Spin conditions in density-matrix bounds: formic anhydride (C₂H₂O₃) with C1–O1 and C2–O3 at 2 Å, (10e, 9o)

The model geometry is planar C2v, with these bond lengths in Å: C1–O1, C2–O3 1.18; C1–O2, C2–O2 1.36; C1–H1, C2–H2 1.10. Angles: C2–O2–C1 123°, O1–C1–O2 128°, H1–C1–O2 107°. Dihedral: C2–O2–C1–O1 0°. From there C1–O1 and C2–O3 are set to 2 Å, the pieces moving rigidly. H is the Coulomb Hamiltonian of 10 electrons in the 9 natural orbitals of a CASSCF/6-31G solution, averaged equally over ³B₂ and ¹A₁, with 14 inner orbitals (8 a₁, 6 b₂) kept full. This finite model is defined by its integrals in double precision, and its lower bounds say nothing about the continuum.

Orbitals (C2v labels; main atomic weights):
1 (b₁): π(C1–O2, C2–O2); O2 2p 84%, C 2p 16%
2 (b₂): σ(C1–O1, C2–O3); O1/O3 2p 51%, C 2p 32%
3 (a₁): σ(C1–O1, C2–O3); O1/O3 2p 57%, C 2p 28%
4 (a₂): π(C1–O1, C2–O3); C 2p 55%, O1/O3 2p 45%
5 (b₁): π(C1–O1, C2–O3); O1/O3 2p 78%, C 2p 20%
6 (a₂): π*(C1–O1, C2–O3); O1/O3 2p 55%, C 2p 45%
7 (b₁): π*(C–O); C 2p 64%, O1/O3 2p 23%
8 (b₂): σ*(C1–O1, C2–O3); O1/O3 2p 48%, C 2p 30%
9 (a₁): σ*(C1–O1, C2–O3); O1/O3 2p 43%, C 2p 32%

The determinant Φ with occupations |222211000⟩ and unpaired spins up lies at −300.6989 hartree. E is H's lowest triplet eigenvalue, in millihartree (mEh) from there, and −E will be called the correlation energy. How much does each way of imposing the spin tighten the lower bound, and can the bounds order the triplet and the singlet of this H?

Energy bounds are rounded outwards (lower ones down, upper ones up). The gaps and percentages that follow come from the printed numbers.

⟨H⟩ is linear in the one- and two-electron density matrices (the moments), so its minimum under conditions that every state obeys is a lower bound, here certified in interval arithmetic. The minimizing moments are called the optimum. With annihilators a, occupations n = a†a and their total N, ⟨B†B⟩ ≥ 0 for any linear combination B of monomials aa (D), a†a† (Q) or a†a (G). For aaa (T1) or a†aa (T2), the three-electron terms cancel in ⟨B†B + BB†⟩ ≥ 0. T2′ is ⟨B†B + CC†⟩ ≥ 0, where C is of type a†aa and B adds single annihilators to it.

Full CI (1,900 ³B₂ functions) gives a state Ψ with the leading weights |222211000⟩ 0.401, |222120100⟩ 0.148, |222102100⟩ 0.053, |222011200⟩ 0.046, |211211011⟩ 0.040, |221111110⟩ 0.023 and occupations 1.995, 1.739, 1.722, 1.481, 1.135, 0.879, 0.508, 0.286, 0.255. With such a weight, Φ may lie well above the Hartree–Fock determinant, which would make relative gaps look smaller. Another triplet lies only about 8.5 mEh higher, so an optimum may resemble a mixture of states more than Ψ. Ψ proves E ≤ −387.44 and is numerically exact, so a lower bound's gap to that is its own slack. The lowest singlet (¹A₁, led by |222220000⟩ 0.449, |222111100⟩ 0.105) is at most −414.43, the lowest quintet (⁵A₁, led by |222111100⟩ 0.621, |211111111⟩ 0.077) is at most −345.1 and the lowest septet (⁷B₂, led by |221111110⟩ 0.441, |212111101⟩ 0.346) is at most −253.5.

With only ⟨X(N − 10)⟩ = 0, for X = 1 or a†a, every spin is admitted, so the singlet caps the bound at −414.43. ⟨X(S_z − 1)⟩ = 0 admits every S ≥ 1. ⟨S²⟩ = 2 on spin-averaged moments admits mixtures, such as 2/3 singlet and 1/3 quintet (2/3×0 + 1/3×6 = 2). Those trial states give 2/3×(−414.43) + 1/3×(−345.1) ≈ −391.3, which is close to E. One can also fix ⟨S²⟩ together with any S_z of the triplet. In the top component, S_z = 1, which is Ψ's and has 6 ↑ and 4 ↓ electrons, ⟨S₋S₊⟩ = 2 − 1×2 = 0, so ⟨XS₊⟩ = 0 as well.

Lower bounds on E, with gaps over the correlation energy (– was not run):
imposed | moments | DQG | DQG+T1 | DQG+T1+T2′ | seconds | ⟨S²⟩ at DQG
no spin | 486 | −450.5 (16%) | −432.4 (12%) | −421.0 (8.7%) | 0.3/0.6/5.8 | 0.45
S², averaged | 486 | −446.3 (15%) | −416.2 (7.4%) | −406.29 (4.9%) | 0.3/0.6/4.6 | 2.00
S_z = 1 alone | 1,263 | −421.7 (8.8%) | −403.72 (4.2%) | – | 1.7/2.9 | 2.51
S², S_z = 0 | 1,263 | −446.2 (15%) | −415.3 (7.2%) | – | 1.5/2.2 | 2.00
S², S_z = 1, S₊ | 1,263 | −421.0 (8.7%) | −403.50 (4.1%) | −392.70 (1.4%) | 1.1/2.2/20 | 2.00

The top component closes 43% of the averaged DQG gap.

With S_z = 1 alone, the DQG optimum breaks ⟨XS₊⟩ = 0 for X = a†₈↓a₈↑.
term of XS₊ | Ψ | that optimum
a†₁↑a†₈↓a₈↑a₁↓ | 0.000 | 0.000
a†₂↑a†₈↓a₈↑a₂↓ | −0.003 | −0.004
a†₃↑a†₈↓a₈↑a₃↓ | 0.000 | −0.004
a†₄↑a†₈↓a₈↑a₄↓ | 0.001 | 0.019
a†₅↑a†₈↓a₈↑a₅↓ | 0.001 | 0.036
a†₆↑a†₈↓a₈↑a₆↓ | −0.007 | 0.025
a†₇↑a†₈↓a₈↑a₇↓ | −0.011 | −0.002
n₈↓ − n₈↑n₈↓ | 0.056 | 0.077
a†₈↓a†₉↑a₉↓a₈↑ | −0.036 | −0.020
sum | 0.001 (0 before rounding) | 0.127

Even in the top component, the DQG optimum violates T1, for example on orbitals 2, 3 [σ(C1–O1, C2–O3)] and 8, 9 [σ*(C1–O1, C2–O3)]. Take B₁ = a₈↓a₈↑a₂↓ and B₂ = a₉↓a₈↑a₃↓ (braces are anticommutators).
rounded mean of | Ψ | DQG
{B₁†, B₁} = n₂↓n₈↑n₈↓ + (1−n₂↓)(1−n₈↑)(1−n₈↓) = 1 − n₂↓ − n₈↑ − n₈↓ + n₂↓n₈↑ + n₂↓n₈↓ + n₈↑n₈↓ | 0.088 | 0.048
{B₂†, B₂} = n₃↓n₈↑n₉↓ + (1−n₃↓)(1−n₈↑)(1−n₉↓) | 0.043 | 0.023
{B₁†, B₂} = [n₈↑ + (1−n₈↑)]a†₂↓a†₈↓a₉↓a₃↓ = a†₂↓a†₈↓a₉↓a₃↓ | 0.041 | 0.055
In the last column the cross term's size exceeds the Cauchy–Schwarz limit √(0.048×0.023) = 0.033. For B = B₁ − B₂, ⟨B†B + BB†⟩ = 0.048 + 0.023 − 2×0.055 = −0.039, against 0.049 in Ψ. Alone, this 2×2 block gains next to nothing.

There too, the DQG optimum violates T2, for example on orbitals 2, 3 [σ(C1–O1, C2–O3)], 6 [π*(C1–O1, C2–O3)] and 8, 9 [σ*(C1–O1, C2–O3)]. Take B₁ = a†₆↑a₈↓a₂↓ and B₂ = a†₆↑a₉↓a₃↓.
rounded mean of | Ψ | DQG
{B₁†, B₁} = n₂↓(1−n₆↑)n₈↓ + (1−n₂↓)n₆↑(1−n₈↓) = n₆↑ − n₂↓n₆↑ + n₂↓n₈↓ − n₆↑n₈↓ | 0.060 | 0.059
{B₂†, B₂} = n₃↓(1−n₆↑)n₉↓ + (1−n₃↓)n₆↑(1−n₉↓) | 0.068 | 0.030
{B₁†, B₂} = [(1−n₆↑) + n₆↑]a†₂↓a†₈↓a₉↓a₃↓ = a†₂↓a†₈↓a₉↓a₃↓ | 0.041 | 0.055
In the last column the cross term's size exceeds the Cauchy–Schwarz limit √(0.059×0.030) = 0.042. For B = B₁ − B₂, ⟨B†B + BB†⟩ = 0.059 + 0.030 − 2×0.055 = −0.021, against 0.046 in Ψ. Alone, this 2×2 block gains next to nothing.

With averaged moments, the DQG optimum violates T1, for example on orbitals 4 [π(C1–O1, C2–O3)], 6 [π*(C1–O1, C2–O3)] and 7 [π*(C–O)]. Take B₁ = a₇↑a₆↓a₆↑ and B₂ = a₇↑a₄↓a₄↑.
rounded mean of | averaged Ψ | DQG
{B₁†, B₁} = n₆↑n₆↓n₇↑ + (1−n₆↑)(1−n₆↓)(1−n₇↑) = 1 − n₆↑ − n₆↓ − n₇↑ + n₆↑n₆↓ + n₆↑n₇↑ + n₆↓n₇↑ | 0.181 | 0.391
{B₂†, B₂} = n₄↑n₄↓n₇↑ + (1−n₄↑)(1−n₄↓)(1−n₇↑) | 0.017 | −0.007
{B₁†, B₂} = [n₇↑ + (1−n₇↑)]a†₆↑a†₆↓a₄↓a₄↑ = a†₆↑a†₆↓a₄↓a₄↑ | −0.010 | −0.106
The last column's −0.007 for B₂ is already impossible, and the cross term makes it worse. For B = B₁ + 3B₂, ⟨B†B + BB†⟩ = 0.391 − 9×0.007 − 6×0.106 = −0.308, against 0.274 in the averaged Ψ.

The singlet is bounded with averaged moments and ⟨S²⟩ = 0. With the top component's bounds and the two trial energies, that encloses its height above the triplet.
conditions | singlet ≥ | at least | at most
DQG | −449.6 | −449.6 − (−387.44) = −62.16 | −414.43 − (−421.0) = 6.57
DQG+T1 | −431.51 | −431.51 − (−387.44) = −44.07 | −414.43 − (−403.50) = −10.93
DQG+T1+T2′ | −420.92 | −420.92 − (−387.44) = −33.48 | −414.43 − (−392.70) = −21.73
DQG+T1 proves that the singlet is the lower of the two in these orbitals, and the last rung pins the splitting to a width of 11.75, or 44% of the trial energies' difference.